Twelve impenetrable particles of unequal masses

Point particles of masses 2, 1, 1, 6, 3, 1, 1, 2, 6, 1, 6 and 2 keep that order in a hard box of length 1. H = −Σ(1/mᵢ)∂ᵢ², and ψ vanishes at every contact, so this is a billiard in a 12-simplex. Bound its ground energy E, in units of π².

Bounds are rounded outwards (lower ones down, upper ones up). Percentages come from the printed bounds.

Equal masses m are free fermions with E = 650/m, and adding mass lowers E, so 325/3 ≤ E ≤ 650.

Let s₀, …, s₁₂ be the gaps. Their product φ is positive, and its local energy Hφ/φ, whose minimum is a lower bound (Barta), is 1/(s₀s₁) + 2/(s₁s₂) + 2/(s₂s₃) + 1/(3s₃s₄) + 2/(3s₄s₅) + 2/(s₅s₆) + 2/(s₆s₇) + 1/(s₇s₈) + 1/(3s₈s₉) + 2/(s₉s₁₀) + 1/(3s₁₀s₁₁) + 1/(s₁₁s₁₂). Apply AM–GM with the weights (6, 5, 7, 2, 4, 6, 6, 5, 2, 8, 2, 7)/60. The resulting monomial is least at s = (6, 11, 12, 9, 6, 10, 12, 11, 7, 10, 10, 9, 7)/120, so π²E ≥ 8×60³/(5⁵·6²⁴·7²¹·8⁸·9¹⁸·10³⁵·11²²·12⁴⁰·14⁷)^(1/60), or E ≥ 225.3.

Dropping the kinetic energy of every (k + 1)-th particle turns it into a wall that may stand anywhere. A block between walls costs e/length², and by Hölder the blocks together cost at least (Σ∛e)³. Unequal blocks are triangles and tetrahedra, certified by finite elements. Their e and all cube roots are rounded down.

k | frozen particles | blocks' masses and e | cost
1 | 1, 3, 5, 7, 9, 11 | (1) 1; (6) 1/6; (1) 1; (2) 1/2; (1) 1; (2) 1/2 | (1 + 0.550 + 1 + 0.793 + 1 + 0.793)³ ≥ 135.4
1 | 2, 4, 6, 8, 10, 12 | (2) 1/2; (1) 1; (3) 1/3; (1) 1; (6) 1/6; (6) 1/6 | (0.793 + 1 + 0.693 + 1 + 0.550 + 0.550)³ ≥ 96.44
2 | 1, 4, 7, 10 | (1, 1) 5; (3, 1) 3.111; (2, 6) 1.555; (6, 2) 1.555 | (1.709 + 1.459 + 1.158 + 1.158)³ ≥ 164.9
2 | 2, 5, 8, 11 | (2) 1/2; (1, 6) 2.475; (1, 1) 5; (6, 1) 2.475; (2) 1/2 | (0.793 + 1.352 + 1.709 + 1.352 + 0.793)³ ≥ 215.8
2 | 3, 6, 9, 12 | (2, 1) 3.643; (6, 3) 1.214; (1, 2) 3.643; (1, 6) 2.475 | (1.538 + 1.066 + 1.538 + 1.352)³ ≥ 165.8
3 | 1, 5, 9 | (1, 1, 6) 8.718; (1, 1, 2) 11.25; (1, 6, 2) 7.398 | (2.058 + 2.240 + 1.948)³ ≥ 243.6
3 | 2, 6, 10 | (2) 1/2; (1, 6, 3) 6.416; (1, 2, 6) 6.832; (6, 2) 1.555 | (0.793 + 1.858 + 1.897 + 1.158)³ ≥ 185.7
3 | 3, 7, 11 | (2, 1) 3.643; (6, 3, 1) 6.090; (2, 6, 1) 7.398; (2) 1/2 | (1.538 + 1.826 + 1.948 + 0.793)³ ≥ 227.5
3 | 4, 8, 12 | (2, 1, 1) 11.25; (3, 1, 1) 10.12; (6, 1, 6) 4.941 | (2.240 + 2.163 + 1.703)³ ≥ 227.6

Each particle moves in k of its k + 1 rows, so E ≥ 135.4 + 96.44 ≥ 231.8, E ≥ (164.9 + 215.8 + 165.8)/2 ≥ 273.2 and E ≥ (243.6 + 185.7 + 227.5 + 227.6)/3 ≥ 294.8. From above, try Πsᵃ, with a power a for each gap.

gap | adjacent Σ1/m | a | Σ(1/m)/(2a − 1) | mean s
s₀ | 1/2 | 5/4 | 1/3 | 3.5/51.5 = 0.068
s₁ | 1/2 + 1 = 3/2 | 7/4 | 3/5 | 4.5/51.5 = 0.087
s₂ | 1 + 1 = 2 | 7/4 | 4/5 | 4.5/51.5 = 0.087
s₃ | 1 + 1/6 = 7/6 | 3/2 | 7/12 | 4/51.5 = 0.078
s₄ | 1/6 + 1/3 = 1/2 | 5/4 | 1/3 | 3.5/51.5 = 0.068
s₅ | 1/3 + 1 = 4/3 | 3/2 | 2/3 | 4/51.5 = 0.078
s₆ | 1 + 1 = 2 | 7/4 | 4/5 | 4.5/51.5 = 0.087
s₇ | 1 + 1/2 = 3/2 | 7/4 | 3/5 | 4.5/51.5 = 0.087
s₈ | 1/2 + 1/6 = 2/3 | 5/4 | 4/9 | 3.5/51.5 = 0.068
s₉ | 1/6 + 1 = 7/6 | 3/2 | 7/12 | 4/51.5 = 0.078
s₁₀ | 1 + 1/6 = 7/6 | 3/2 | 7/12 | 4/51.5 = 0.078
s₁₁ | 1/6 + 1/2 = 2/3 | 5/4 | 4/9 | 3.5/51.5 = 0.068
s₁₂ | 1/2 | 5/4 | 1/3 | 3.5/51.5 = 0.068

With Σ(2a + 1) = 51.5 and the fourth column's sum, Dirichlet's integral gives π²E ≤ 50.5×49.5×(1279/180)/4. A polynomial factor improves on it:

degree | terms | E ≤ | excess over 294.8 | time
0 | 1 | 450.0 | 53% | 9 ms
1 | 13 | 442.2 | 50% | 10 ms
2 | 91 | 409.5 | 39% | 30 ms
3 | 455 | 399.2 | 35% | 0.5 s

So 294.8 ≤ E ≤ 399.2, where the lower bound is that of k = 3. The last trial state has the mean gaps (0.061, 0.087, 0.095, 0.080, 0.062, 0.083, 0.095, 0.088, 0.067, 0.078, 0.078, 0.066, 0.060).